Bounds on the magnetization curve of the spin-1/2 Heisenberg antiferromagnet on the bilayer dice lattice, J = (2/3, 1/2, 1)

Spins 1/2 sit on the infinite bilayer dice lattice. Its 2D cell has six sites (A1, A2, B1 to B4), and B2(1,0) is B2 shifted by (1,0) cells. Each cell's 15 bonds form three symmetry classes:
class 1, J₁ = 2/3: A1–B2, A1–B2(1,0), A1–B2(0,1), A1–B3, A1–B3(−1,0), A1–B3(0,−1), A2–B1, A2–B1(1,0), A2–B1(0,1), A2–B4, A2–B4(−1,0), A2–B4(0,−1) (in a layer, making separate nets)
class 2, J₂ = 1/2: B1–B2, B3–B4 (rungs, making dimers)
class 3, J₃ = 1: A1–A2 (rungs, making dimers)
H = Σ J Sᵢ·Sⱼ − h Σ Sᶻᵢ counts each bond once, with ħ = 1. Bound the ground-state energy per site e at every h ≥ 0, and the field h* at which all spins become polarized.

Decimal bounds and ranges are rounded outwards (lower ends down, upper ends up). Gaps and the trial energy's size come from the rounded bounds.

Let c₁, c₂, c₃ be the mean of ⟨S·S⟩ over each class, and m that of ⟨Sᶻ⟩, which by site letter is m = (1/3)m(A) + (2/3)m(B). Then e = (4/3)c₁ + (1/6)c₂ + (1/6)c₃ − hm. A piece with total spin T has Tᶻ ≤ T, so any rising line under its levels, plotted against T, is an operator inequality in Tᶻ. Averaged over the piece's symmetry copies, it holds for these means in any state. S₁, S₂, … are a piece's spins as listed, and a sum of spins shares its letter with its quantum number.

The bond A1–B2 has levels −3/4, 1/4 at T = 0, 1, so c₁ ≥ max[−3/4, m(A) + m(B) − 3/4].
The bond B1–B2 likewise gives c₂ ≥ max[−3/4, 2m(B) − 3/4].
The bond A1–A2 likewise gives c₃ ≥ max[−3/4, 2m(A) − 3/4].
(a) On the six-arm star {A1, B2, B3, B2(1,0), B2(0,1), B3(−1,0), B3(0,−1)}, K = S₂+…+S₇ and T = S₁+K give S₁·K = (1/2)T(T+1) − (1/2)K(K+1) − 3/8. Its lowest level for each T is −1, −3/2, −2, 3/2 at T = 1/2, 3/2, 5/2, 7/2, and Tᶻ averages to m(A) + 6m(B). So
  6c₁ ≥ max[−2, (7/2)m(A) + 21m(B) − 43/4].
(b) On the seven-arm star {A1, A2, B2, B3, B2(1,0), B2(0,1), B3(−1,0), B3(0,−1)}, K = S₂+…+S₈ and T = S₁+K give S₁·K = (1/2)T(T+1) − (1/2)K(K+1) − 3/8. Its lowest level for each T is −3/4, −5/4, −7/4, −9/4, 7/4 at T = 0, 1, 2, 3, 4, and Tᶻ averages to 2m(A) + 6m(B). So
  6c₁ + c₃ ≥ max[−9/4, 8m(A) + 24m(B) − 57/4].

Minimizing e under these, with c₁ ≤ 1/4, c₂ ≤ 1/4, c₃ ≤ 1/4, |m(A)| ≤ 1/2 and |m(B)| ≤ 1/2, gives a broken line:
h | optimal c₁, c₂, c₃ | optimal m(A), m(B) | e ≥
0 to 1/2 | −1/3, −3/4, −1/4 | 1/4, 0 | −11/18 − (1/12)h
1/2 to 1 | −1/3, −5/12, −1/4 | 1/4, 1/6 | −5/9 − (7/36)h
1 to 35/8 | −29/108, 11/108, −23/36 | 1/18, 23/54 | −145/324 − (49/162)h
above 35/8 | 1/4, 1/4, 1/4 | 1/2, 1/2 | 5/12 − (1/2)h
As e is concave in h, and its slope is at least −1/2, only the corners need proof, each by a positive combination of the inequalities:
  h = 0: e = (1/6)c₂ + (1/3)c₁ + (1/6)(6c₁ + c₃) ≥ −1/8 − 1/9 − 3/8 = −11/18
  h = 1/2: e = (1/6)(c₂ − 2m(B)) + (1/12)(c₃ − 2m(A)) + (5/6)c₁ + (1/12)(6c₁ + c₃) ≥ −1/8 − 1/16 − 5/18 − 3/16 = −47/72
  h = 1: e = (1/3)(c₁ − m(A) − m(B)) + (1/6)(c₂ − 2m(B)) + (1/6)(6c₁ + c₃) ≥ −1/4 − 1/8 − 3/8 = −3/4
  h = 35/8: e = (5/6)(c₁ − m(A) − m(B)) + (1/6)(c₂ − 2m(B)) + (1/6)(c₃ − 2m(A)) + (1/24)(12c₁ − 7m(A) − 42m(B)) ≥ −5/8 − 1/8 − 1/8 − 43/48 = −85/48

Trial states give upper bounds. In the cone state the spins have azimuth 0° at A1, 180° at A2, 0° at B1, 180° at B2, 180° at B3, 0° at B4 in every cell, and one polar angle θ. So e ≤ −(5/12) sin²θ + (5/12) cos²θ − (1/2)h cos θ, which is least at cos θ = (3/10)h, up to 1.
State 1 has A1, B1 and B4 down and the rest up: c₁ = −1/4, c₂ = −1/4, c₃ = −1/4 and m = 0, so e ≤ −5/12.
State 2 has each class-3 bond at its lowest level with T = Tᶻ = 0, and the other spins up: c₁ = 0, c₂ = 1/4, c₃ = −3/4 and m = 1/3, so e ≤ −1/12 − (1/3)h.
State 3 has all spins up: c₁ = 1/4, c₂ = 1/4, c₃ = 1/4 and m = 1/2, so e ≤ 5/12 − (1/2)h.

The pieces are added one at a time below. Gaps are relative to 0.416, the size of the trial energy at h = 0. The last column is what the inequalities allow once e is at most the trial energy, before that is rounded.
h | e ≥ from bonds | with (a) | with (b) | e ≤ | gap | m over its saturated value
0 | −1.250 | −0.695 | −0.612 | −0.416 (state 1) | 47% | ≤ 0.62
1 | −1.250 | −0.834 | −0.750 | −0.491 (cone) | 62% | ≤ 0.76
2 | −1.417 | −1.112 | −1.053 | −0.750 (state 2) | 73% | 0.13 to 0.86
3 | −1.584 | −1.389 | −1.355 | −1.091 (cone) | 63% | 0.35 to 0.99
4 | −1.750 | −1.667 | −1.658 | −1.583 (state 3) | 18% | 0.55 to 1.00

Above h = 35/8 the lower bound equals the polarized state's energy, so h* ≤ 35/8. The cone is lower than that state up to h = 10/3. Small tilts εu, with u = −5, 5, −2, 2, 2, −2 on A1, A2, B1, B2, B3, B4, do better. As Σ(uᵢ − uⱼ)² is 588, 32 and 100 by class, they change a cell's energy by ε²/2 times hΣSᵢuᵢ² − ΣJSᵢSⱼ(uᵢ − uⱼ)² = 33h − 127, which is negative for h < 127/33. So 3.848 ≤ h* ≤ 4.375.